Magnetization curves of an Ising model on the strained honeycomb lattice, with J₁, J₂, J₄ and J₄′

The infinite strained honeycomb lattice has sites (0,0), (0,2), repeated with periods (1,3) and (−1,3), with metric R² = 4x² + y². Each site has a spin σ = ±1, and H = Σ J σᵢσⱼ, counting each pair once, with couplings labelled by symmetry class.

class | R² | example | pairs per site
1 | 4 | (0,0) to (0,2) | 1/2
2 | 5 | (1,−1) to (0,0) | 1
4 | 16 | (0,0) to (2,0) | 1
4′ | 16 | (0,−4) to (0,0) | 1/2

Bound the least energy per site E₀ at each magnetization M from 0 to 1, for (J₁, J₂, J₄, J₄′) = (10, 9, 1, 2), (20, 9, 13, −7), (−4, 1, 2, 1) and (10, 7, 3, −4).

With spatial averages M = ⟨σ⟩ and C = ⟨σᵢσⱼ⟩, the energy per site is E = (1/2)J₁C₁ + J₂C₂ + J₄C₄ + (1/2)J₄′C₄′. An inequality that holds in every state of a small cluster can be averaged over all the cluster's symmetry images. That makes it a linear constraint on these moments in any configuration, periodic or not. Below, a, b, c, … are the values on a cluster's sites, in order, and brackets give the classes of their pairs. Coexisting domains of two structures attain the chord between their points (M, E). Kanamori's method proves a chord to be E₀ by writing E minus the chord as a sum of nonnegative terms.

For (10, 9, 1, 2), E = 5C₁ + 9C₂ + C₄ + C₄′. A search of periodic cells suggests these structures, with moments (M, C₁, C₂, C₄, C₄′):
I: σ = −1 only where y ≡ 2 mod 3 (2-site cell); (0, −1, −1, 1, −1); E = −14
II: σ = −1 only where 3x − y ≡ 0, 1 mod 9 (6-site cell); (1/3, −1/3, −1/3, −1/3, −1/3); E = −16/3
III: σ = +1 everywhere; (1, 1, 1, 1, 1); E = 16

On the pair a (0,−4), b (0,0) [in class 4′], L₁ = ⟨(1−a)(1−b)⟩ = 1 − 2M + C₄′ ≥ 0.
On (1,−1), (0,0) [in class 2], L₂ = ⟨(1−a)(1−b)⟩ = 1 − 2M + C₂ ≥ 0.
On (0,0), (0,2) [in class 1], L₃ = ⟨(1−a)(1−b)⟩ = 1 − 2M + C₁ ≥ 0.
On the triangle a (1,−1), b (0,0), c (2,0) [ab, ac in class 2; bc in 4], ⟨(a+b+c)²⟩ = 3 + 4C₂ + 2C₄ ≥ 1, as the sum is odd, so L₄ = 1 + 2C₂ + C₄ ≥ 0.
Chord I–II is exact, as E − (26M − 14) = L₁ + 7L₂ + 5L₃ + L₄ ≥ 0.
On (0,0), (2,0) [in class 4], L₅ = ⟨(1−a)(1−b)⟩ = 1 − 2M + C₄ ≥ 0.
Chord II–III is exact, as E − (32M − 16) = L₁ + 9L₂ + 5L₃ + L₅ ≥ 0.

So in a field, with energy E − hM, M = 0 for 0 < h < 26, M = 1/3 for 26 < h < 32 and M = 1 for h > 32. A linear program at fixed M also bounds E₀, starting from the range that the one-site moment leaves each term alone (Fréchet's inequalities). The table gives its bound at the M of I and II as larger clusters are admitted, and the worst gap there, relative to the 14 by which I beats a random arrangement with the same M, which has E = 0.

M | 0 | 1/3 | gap
each term alone (Fréchet) | −16 | −16/3 | 14%
plus L on ≤ 3 sites | −14 | −16/3 | 0

For (20, 9, 13, −7), E = 10C₁ + 9C₂ + 13C₄ − (7/2)C₄′. The candidates are:
IV: σ = −1 only where x + y ≡ 0 mod 4 (4-site cell); (0, −1, 0, −1, 1); E = −53/2
V: σ = −1 only at (0,0), (2,2), with periods (2,6), (−2,6) (8-site cell); (1/2, 0, 0, 0, 1); E = −7/2
III: M = 1, E = 57/2

On a (1,−3), b (1,−1), c (0,0), d (2,0), e (1,3), add these lines, whose means follow the arrows:
  e − a − 2(b + c + d) → −6M
  ab → C₁
  2(bc + bd) → 4C₂
  2cd → 2C₄
  −be → −C₄′
  ac + ad − (ce + de) → 0, in a further class 3, with R² = 13
Over 2⁵ states the least sum is −4, so L₆ = 4 − 6M + C₁ + 4C₂ + 2C₄ − C₄′ ≥ 0.
Chord IV–V is exact, as E − (46M − 53/2) = (31/4)L₃ + (17/2)L₅ + (9/4)L₆ + (5/4)(1 − C₄′) ≥ 0.
Chord V–III is exact, as E − (64M − 71/2) = 9L₂ + 10L₃ + 13L₅ + (7/2)(1 − C₄′) ≥ 0.
So M = 0 for 0 < h < 46, M = 1/2 for 46 < h < 64 and M = 1 for h > 64.

For (−4, 1, 2, 1), E = −2C₁ + C₂ + 2C₄ + (1/2)C₄′. The candidates are:
VI: σ = −1 only where 3x − y ≡ 0, 10 mod 12 (4-site cell); (0, 1, 0, −1, −1); E = −9/2
VII: σ = −1 only at (0,0), (0,2), with periods (2,6), (−2,6) (8-site cell); (1/2, 1, 0, 0, 0); E = −2
III: M = 1, E = 3/2

On the sites of L₆, add:
  a − e − 2(b + c + d) → −6M
  −ab → −C₁
  2(bc + bd) → 4C₂
  2cd → 2C₄
  be → C₄′
  ce + de − (ac + ad) → 0, in class 3
Over 2⁵ states the least sum is −4, so L₇ = 4 − 6M − C₁ + 4C₂ + 2C₄ + C₄′ ≥ 0.
Chord VI–VII is exact, as E − (5M − 9/2) = (1/4)L₁ + (3/2)L₅ + (1/4)L₇ + (7/4)(1 − C₁) ≥ 0.
Chord VII–III is exact, as E − (7M − 11/2) = (1/2)L₁ + L₂ + 2L₅ + 2(1 − C₁) ≥ 0.
So M = 0 for 0 < h < 5, M = 1/2 for 5 < h < 7 and M = 1 for h > 7.

For (10, 7, 3, −4), E = 5C₁ + 7C₂ + 3C₄ − 2C₄′. The candidates are:
IV: M = 0, E = −10
VIII: σ = −1 only at (1,−3), (3,−1), (0,0), (2,2), (4,2), (2,6), with periods (3,9), (−3,9) (18-site cell); (1/3, −1/3, −1/3, 1/9, 5/9); E = −43/9
V: M = 1/2, E = −2
III: M = 1, E = 13

On a (0,−4), b (2,−4), c (1,−3), d (1,−1), e (0,0), f (2,0), g (0,2), k (2,2), l (1,3), add:
  l − (a + b + g + k) − 3(c + e + f) − 4d → −16M
  5cd → 5C₁
  5(de + df) + ac + bc + gl + kl → 14C₂
  3ef + ab → 4C₄
  −5dl → −5C₄′
  3(ce + cf) − (dg + dk) − 2(el + fl) → 0, in class 3
  ag + bk − 2cl → 0, in a further class 8, with R² = 36
Over 2⁹ states the least sum is −14, so L₈ = 14 − 16M + 5C₁ + 14C₂ + 4C₄ − 5C₄′ ≥ 0.
Chord IV–VIII is exact, as E − ((47/3)M − 10) = 3L₃ + (7/6)L₆ + (1/6)L₈ ≥ 0.
On a (−1,−1), b (1,−1), c (0,0), d (0,2), e (1,3), add:
  −(a + b + c + d) → −4M
  cd → C₁
  2de + ac + bc → 4C₂
  ab → C₄
  −2be → −2C₄′
  ad − bd → 0, in class 3
Over 2⁵ states the least sum is −4, so L₉ = 4 − 4M + C₁ + 4C₂ + C₄ − 2C₄′ ≥ 0.
Chord VIII–V is exact, as E − ((50/3)M − 31/3) = (1/3)L₂ + (10/3)L₃ + (4/3)L₆ + (1/3)L₉ ≥ 0.
Chord V–III is exact, as E − (30M − 17) = 7L₂ + 5L₃ + 3L₅ + 2(1 − C₄′) ≥ 0.
So M = 0 for 0 < h < 47/3, M = 1/3 for 47/3 < h < 50/3, M = 1/2 for 50/3 < h < 30 and M = 1 for h > 30.

The searches whose results were kept took 0.2 s, with candidate clusters and inequalities already listed.